The valence population of C in CBr from density matrices under an energy cap

CBr has a bond of 1.83 Å, with z pointing from C to Br. Ĥ is the Coulomb Hamiltonian of 11 electrons (30 more are frozen) in 8 orbitals: 8σ² 9σ² 4π⁴ 10σ² 5π¹ of Hartree–Fock (ROHF) in cc-pVTZ, and the 2 virtual combinations closest to the STO-3G space. Its rounded integrals define a finite-basis problem, not the continuum one. Energies are in mEh, with totals counted from E(ROHF) = −2610.191 Eh. The spin-averaged Fock levels are 8σ −1096 (78% on Br), 9σ −754 (56% on C), 4π −478/−473, 10σ −465 (64% on C), 5π −137/122 and 11σ 326 (59% on C). Percentages are uncertified weights of orbitals on atoms and, below, of vectors in excitations i → a of the ROHF determinant (only the largest are listed).

ψ is the lowest of 252 ²B₁ states (in C₂v), and A is the valence population of C, the number of electrons in its atomic orbitals. Operators are projected on these states. Atomic orbitals are the valence STO-3G functions, projected on the active orbitals and Löwdin-orthogonalized. Enclose ⟨A⟩ in ψ by semidefinite programs over the 352 elements of the spin-averaged one- and two-electron density matrices, given the electron number N, the spin S and an upper bound U on the energy. Only the mean of S² is imposed, which is weaker than working in the state of largest S_z. Bounds are rounded outwards. Widths are taken from the printed bounds; other table entries, intermediate steps and diagnostics use unrounded values.

The one-electron matrix of A has the rounded eigenvalues 0 (×4), 1 (×4). Filling the unrounded ones from either end with 6 up spins and 5 down spins gives A₋ = 3 ≤ A ≤ A₊ = 8. Shell by shell, ROHF gives 2×0.2190 (8σ) + 2×0.5567 (9σ) + 4×0.0721 (4π) + 2×0.6364 (10σ) + 0.9443 (5π) ≈ 4.057. Every state has ⟨O†O⟩ ≥ 0 for O ~ aa (D), a†a† (Q) and a†a (G), and ⟨O†O + OO†⟩ ≥ 0 for aaa (T1) and a†aa (T2). For O ~ a†a that keep its spin and spatial symmetry, the eigenstate ψ also obeys 8 Brillouin equations ⟨[Ĥ, O]⟩ = 0 (B) and, being the lowest, stability, ⟨[O†, [Ĥ, O]]⟩ ≥ 0 (St). So ⟨A⟩ lies between the extremes of A over all density matrices that pass these tests and have ⟨Ĥ⟩ ≤ U; no gap is needed. With U = −51.26, from full CI, verified dual solutions give these intervals, whose widths are in units of 0.0666, the distance from ROHF's 4.0567 to the uncertified true 4.1233:
conditions | largest block | seconds | energy ≥ | ⟨A⟩ | width
D and occupations ≤ 2 | 16 | 0.46 | −6028 | [A₋, 8.00] | 75
DQ | 16 | 0.57 | −206 | [3.72, 5.43] | 26
DQG | 24 | 1.4 | −62 | [3.94, 4.32] | 5.7
DQG + B | 24 | 1.4 | −62 | [4.06, 4.22] | 2.4
DQG + T1 + T2 | 160 | 29 | −52.8 | [4.05, 4.20] | 2.3
DQG + T1 + T2 + B | 160 | 28 | −52.8 | [4.101, 4.155] | 0.81

B removes 58% of the DQG width. It cannot raise the energy bound, since the relaxed set is closed under orbital rotations. T1 and T2 take the distance from that bound to U from 10.74 to 1.54, for which a square-root law predicts a width of 0.38×√(1.54/10.74) ≈ 0.14; it is 0.15. Keeping occupations between 0 and 2, DQG + B gives [4.04, 4.22] without D, [3.99, 4.42] without Q and [3.98, 5.26] without G.

On states of this N and S, with the squares O†O sorted by O's spin, the DQG certificates read, with rounded multipliers, A − 3.94 ⪰ 0.00866(U − Ĥ) + squares, whose mean in ψ includes 56% from singlet G, 23% from triplet G and 11% from singlet Q; and 4.32 − A ⪰ 0.00931(U − Ĥ) + squares, whose mean in ψ includes 61% from singlet G, 16% from triplet G and 15% from singlet Q. DQG's extreme one-electron density matrices (uncertified) differ most in:
element | of A | at the minimum | in ψ | at the maximum
4π–5π | 0.284 | −0.031 | 0.079 | 0.202
10σ–11σ | 0.344 | −0.089 | −0.030 | 0.017
8σ–11σ | 0.283 | −0.053 | −0.009 | 0.025
4π (one orbital) | 0.088 | 1.984 | 1.976 | 1.932
The minimum has |⟨[Ĥ, O]⟩| = 150 for the rotation of 10σ into 11σ, and a violated doublet T2 condition, led by a†(5π) a(5π) a(9σ). The maximum has |⟨[Ĥ, O]⟩| = 150 for the rotation of 4π into 5π, and a violated doublet T2 condition, led by a†(5π) a(5π) a(9σ).

Looser caps give these intervals, beside the extremes over genuine states under the same cap:
cap U | all ²B₁ states (uncertified) | DQG | DQG + B | DQG + B + St
none | – | [A₋, A₊] | [3.28, 7.99] | [3.65, 6.39]
0 (ROHF) | [3.73, 4.55] | [3.70, 4.60] | [3.96, 4.37] | [3.97, 4.37]
−48.4 (CISD) | [4.03, 4.22] | [3.92, 4.35] | [4.05, 4.23] | [4.05, 4.23]
−51.26 (full CI) | [4.1193, 4.1272] | [3.94, 4.32] | [4.06, 4.22] | [4.06, 4.22]

Under the ROHF cap, DQG + B gives a narrower interval than perfect knowledge of which density matrices belong to states would. With no cap, B and St leave 55% of DQG's interval, and B alone 94%. The ROHF value, 4.0567, is first excluded by DQG + B, and DQG + T1 + T2 + B proves that correlation in this space raises ⟨A⟩ by 0.044 to 0.099. The net charge on C, 4 − ⟨A⟩, lies in [−0.155, −0.101].